Second-order bounds on the dipole moment μ_z of chlorine dioxide

Chlorine dioxide, ClO₂, lies in the yz plane, with z pointing from Cl along the bisector of its two equal bonds. It has Cl–O = 1.52 Å and ∠OClO = 118°. Ĥ is the Coulomb Hamiltonian of 19 electrons (14 more are frozen) in 12 orbitals: 5a₁² 3b₂² 6a₁² 7a₁² 2b₁² 4b₂² 5b₂² 8a₁² 1a₂² 3b₁¹ of Hartree–Fock (ROHF) in cc-pVDZ, and the 2 virtual combinations closest to the STO-3G space. Its rounded integrals define a finite-basis problem, not the continuum one. Energies are in Eh, with totals counted from E(ROHF) = −608.944 Eh. The spin-averaged Fock levels are 5a₁ −1.528 (52% on O), 3b₂ −1.382 (80% on O), 6a₁ −1.017 (53% on O), 7a₁ −0.716 (51% on O), 2b₁ −0.708 (66% on Cl), 4b₂ −0.707 (72% on O), 5b₂ −0.524 (100% on O), 8a₁ −0.516 (85% on O), 1a₂ −0.512 (100% on O), 3b₁ −0.239 (65% on O), 9a₁ 0.283 (60% on O) and 6b₂ 0.360 (52% on Cl). Percentages are uncertified weights of orbitals on sets of like atoms and, below, of vectors in excitations i → a of the ROHF determinant (only the largest are listed).

ψ is the lowest of 2106 ²B₁ states (in C₂v), and A is the dipole moment μ_z, Σqz over all charges q, about the centre of nuclear charge (in D). Operators are projected on these states. Enclose ⟨A⟩ in ψ with a width quadratic in the error of the trial states φ: Ritz vectors in the Hartree–Fock determinant's Krylov spaces. A sharp floor under the second level may be used. Bounds are rounded outwards. Widths are taken from the printed bounds; other table entries, intermediate steps and diagnostics use unrounded values.

As exceptions, shares of the width and ratios quoted in the text come from the printed numbers. The bound s on the sine of φ's angle to ψ is rounded up.

The one-electron matrix of A has the rounded eigenvalues −3.61, −3.6, −1.94, −1.92, −1.73 (×2), −0.55, −0.4, −0.02, 1.97, 2.17, 4.25, and the frozen electrons add 10.48. Filling the unrounded ones from either end with 10 up spins and 9 down spins gives A₋ = −18.6 ≤ A ≤ A₊ = 12.6. The second ²B₁ level (60% 2b₁ → 3b₁), rounded down, is β = 0.172. A verified Cholesky factorization of Ĥ − β plus a rank-one term proves that only ψ lies below it (this step needs the whole matrix, and is not timed below). Let E and a be the means in φ, r = (Ĥ − E)φ, σ = ‖r‖ and f = (A − a)φ. By Temple and Eckart, the sine of φ's angle to ψ is at most s = σ/√(σ² + (β − E)²).

For x ⊥ φ, subtracting [Ĥ, |x⟩⟨φ| − |φ⟩⟨x|] from A leaves ⟨A⟩ unchanged since ψ is an eigenstate (the hypervirial theorem). In φ, the mean becomes a′ = a − 2⟨r, x⟩ and the spread ρ = ‖f − Kx‖, where K is Ĥ − E projected off φ. Splitting ψ along and across φ then puts ⟨A⟩ between a′ ∓ 2sρ + s²(A∓ − a′ ∓ 2σ‖x‖), and solving Kx ≈ f removes the term linear in s.

Krylov 12 has E = −0.1210 and σ = 0.003297, so s = 0.003297/√(0.003297² + 0.2930²) ≈ 0.0113. It has a = −2.33079, ‖f‖ = 3.305 and ⟨r, f⟩ = −0.000358. On f, K has mean 0.79200 and root mean square 0.82989, so the best multiple is x = (0.79200/0.82989²) f = 1.15 f, with ρ = 3.305×√(1 − (0.79200/0.82989)²) ≈ 0.987. With x minimizing ρ among m vectors f, Kf, …:
m | ms | ρ | ‖x‖ | a′ | 2sρ | lower | upper
0 | – | 3.30 | 0 | −2.33079 | 0.0744 | −2.41 | −2.25
1 | 46 | 0.987 | 3.80 | −2.32997 | 0.0222 | −2.355 | −2.305
2 | 96 | 0.557 | 4.35 | −2.32925 | 0.0125 | −2.344 | −2.314
4 | 170 | 0.317 | 4.74 | −2.32845 | 0.00713 | −2.338 | −2.319
8 | 260 | 0.0401 | 5.13 | −2.32748 | 0.000903 | −2.3305 | −2.3246
16 | 410 | 0.00152 | 5.15 | −2.32730 | 3.42×10⁻⁵ | −2.3294 | −2.3253
32 | 710 | 1.39×10⁻⁶ | 5.15 | −2.32730 | 3.12×10⁻⁸ | −2.3294 | −2.3254

At m = 16 the bounds are −2.32730 − 3.42×10⁻⁵ − 0.000127×(16.27 + 0.034) and −2.32730 + 3.42×10⁻⁵ + 0.000127×(14.93 + 0.034). The two terms in ρ are then 1.7% of the width, against 93% at m = 0. The last x is 49% 2b₁ → 3b₁, 23% 4b₂ → 6b₂ and 5.0% 8a₁ → 9a₁, and its largest contributions to a′ − a are 0.0063 (2b₁ → 3b₁), −0.0014 (5b₂ → 6b₂) and −0.00075 (8a₁ → 9a₁).

Diagonalization gives −2.32730, from which these errors are counted. Each row uses the first m within 15% of its best width, and the last column divides its width by 0.233, the distance from ROHF's −2.560 to the uncertified true −2.327 (A₋ or A₊ marks a bound no better than that):
φ | dimension | σ | s | error of a | of the last a′ | width at m = 0 | m used | lower | upper | relative width
ROHF | 1 | 0.420 | 0.926 | −0.23 | 0.12 | 31 | 0 | A₋ | A₊ | 130
Krylov 2 | 2 | 0.190 | 0.581 | −0.20 | 0.0011 | 19 | 2 | −10 | 5 | 64
Krylov 4 | 4 | 0.0756 | 0.255 | −0.13 | −0.0051 | 5.4 | 8 | −3.5 | −1.2 | 9.9
Krylov 6 | 6 | 0.0429 | 0.146 | −0.053 | −0.0015 | 2.6 | 8 | −2.71 | −1.98 | 3.1
Krylov 8 | 8 | 0.0213 | 0.0726 | −0.010 | −0.00034 | 1.3 | 8 | −2.43 | −2.24 | 0.82
Krylov 12 | 12 | 0.00330 | 0.0113 | −0.0035 | 3.5×10⁻⁷ | 0.16 | 16 | −2.3294 | −2.3253 | 0.018
Krylov 16 | 16 | 0.000620 | 0.00212 | −0.00097 | −3.2×10⁻⁷ | 0.029 | 16 | −2.32738 | −2.32722 | 0.00069

For ROHF the commutator gains less than 15%. From Krylov 2 to Krylov 16, s falls 270-fold, the plain width 660-fold and the corrected one 94000-fold. The ROHF value, −2.559589, is first excluded by Krylov 8, and Krylov 16 proves that correlation in this space raises ⟨A⟩ by 0.23220 to 0.23237 D. ⟨A⟩ is negative, as Krylov 4 is the first to prove. Of the uncertified shift, 0.233, changes of occupation (chiefly 5b₂ −0.046, 1a₂ −0.048, 3b₁ +0.061, 9a₁ +0.085 and 6b₂ +0.062) supply 0.164. The other 0.069 is off-diagonal, A_pq times the density matrix, with its largest terms from 2b₁–3b₁ (2×1.92×0.0590 ≈ 0.23), 8a₁–9a₁ (2×0.559×(−0.118) ≈ −0.13) and 7a₁–9a₁ (2×1.07×0.0209 ≈ 0.045).

Changing Cl–O from 1.52 Å, with new orbitals, Krylov 16 gives:
Cl–O | ROHF | range | s | m | ρ | a′ | lower | upper
1.30 Å | −1.98 | [−15.7, 13.9] | 0.00042 | 16 | 0.00031 | −1.7795181 | −1.7795209 | −1.7795151
1.80 Å | −1.94 | [−22.2, 11.8] | 0.062 | 16 | 0.013 | −1.90 | −1.98 | −1.84
2.40 Å | −0.86 | [−28.6, 12.8] | no bound | – | – | – | – | –